Two bosons on a ring with two barriers

Two bosons (ħ = m = 1) move in the continuum on a ring of circumference 16, with −8 ≤ x ≤ 8, in the potential v(x) = 0.5χ[−4.25, −3.75] + 0.2χ[3.5, 4.5], where χ is 1 on its interval and 0 elsewhere. They have the Gaussian repulsion w(r) = exp(−4r²) along the chord r = (16/π)|sin(πΔx/16)|. E is the lowest level without flux. What does a flux Φ of half a quantum do?

Bounds, including those on one-particle levels, are rounded outwards (lower ones down, upper ones up). Tabulated gaps come from the printed numbers.

The lowest one-particle levels are:
Φ | orbital | free wavenumber | energy to first order in v | certified at least
0 | 1 | 0 | 0 + 0.0281 | 0.0221
0 | 2, 3 | ±(1/8)π | 0.0771 + 0.0281 ± 0.0277 | 0.0775, 0.1259
0 | 4, 5 | ±(1/4)π | 0.3084 + 0.0281 ± 0.0265 | 0.3100, 0.3621
0 | 6, 7 | ±(3/8)π | 0.6940 + 0.0281 ± 0.0245 | 0.6974, 0.7474
½ | 1, 2 | ±(1/16)π | 0.0193 + 0.0281 ± 0.0032 | 0.0386, 0.0416
Dropping w gives E ≥ 2 × 0.0221 = 0.0442.

A preliminary trial state gives E ≤ 0.07. Bazley's inequality w ≥ P[P(w + c)⁻¹P]⁻¹P − c holds for any projection P and shift c > 0. If P keeps the orbital products with energy under the cutoff 0.07 + c, all others stay at or above 0.07, and a finite matrix gives the bound. For the orbitals (1,1) alone, ⟨w⟩ ≈ 0.058 would become 1/17.85 − 0.05 ≈ 0.006 at c = 0.05. The cutoff 0.12 keeps (1,1) and (1,2), where 1/(w + 0.05) ≈ [[17.849, 0], [0, 15.349]]. From unrounded entries and orbital energies, H becomes [[0.050, 0], [0, 0.115]], which gives 0.050. The best trial state's main configurations in the first eight orbitals have these uncertified weights.
orbitals | energy | in that matrix's lowest state | in the best trial state
(1,1) | 2 × 0.0221 = 0.0442 | 1.0000 | 0.8996
(2,2) | 2 × 0.0775 = 0.1550 | left out | 0.0827
(3,3) | 2 × 0.1259 = 0.2518 | left out | 0.0140
(4,4) | 2 × 0.3100 = 0.6200 | left out | 0.0017
(5,5) | 2 × 0.3621 = 0.7242 | left out | 0.0011
(6,6) | 2 × 0.6974 = 1.3948 | left out | 0.0003
(1,3) | 0.0221 + 0.1259 = 0.1480 | left out | 0.0002
all others | – | under 0.0005 | 0.0004

Rayleigh–Ritz gives upper bounds, and gaps are relative to w's effect, 0.0251.
c | cutoff | states | lower | upper | gap | time
0.05 | 0.12 | 2 | 0.050 | 0.103 | 211% | 30 ms
0.3 | 0.37 | 7 | 0.061 | 0.073 | 48% | 20 ms
1 | 1.07 | 24 | 0.0671 | 0.0708 | 15% | 30 ms
3 | 3.07 | 65 | 0.06894 | 0.06971 | 3.1% | 40 ms
10 | 10.07 | 214 | 0.069304 | 0.069361 | 0.23% | 70 ms
30 | 30.07 | 626 | 0.0693234 | 0.0693282 | 0.019% | 0.74 s
So 0.0693234 ≤ E ≤ 0.0693282. Even without w, the enclosures of the orbital energies would leave a gap of 3.6×10⁻⁶. The trial state has ⟨w⟩ ≈ 0.00984 and largest natural occupations 1.800, 0.165, 0.028, 0.003.

The same method encloses the other state.
state | bound without w | main orbitals and weight | lower | upper | minus E
lowest level at Φ = ½ | 0.0772 | (1,1), 52% | 0.0927281 | 0.0927315 | [0.0233999, 0.0234081]
The flux raises the ground state by between 0.0233999 and 0.0234081.

Other repulsions give:
w | ground state at Φ = 0 | at Φ = ½ | shift
0.1 exp(−4r²) | [0.04950, 0.04951] | [0.08191, 0.08193] | [0.03240, 0.03243]
0.25 exp(−4r²) | [0.05545, 0.05546] | [0.08527, 0.08528] | [0.02981, 0.02983]
0.5 exp(−4r²) | [0.06212, 0.06213] | [0.08877, 0.08879] | [0.02664, 0.02667]
1.5 exp(−4r²) | [0.07303, 0.07305] | [0.09491, 0.09492] | [0.02186, 0.02189]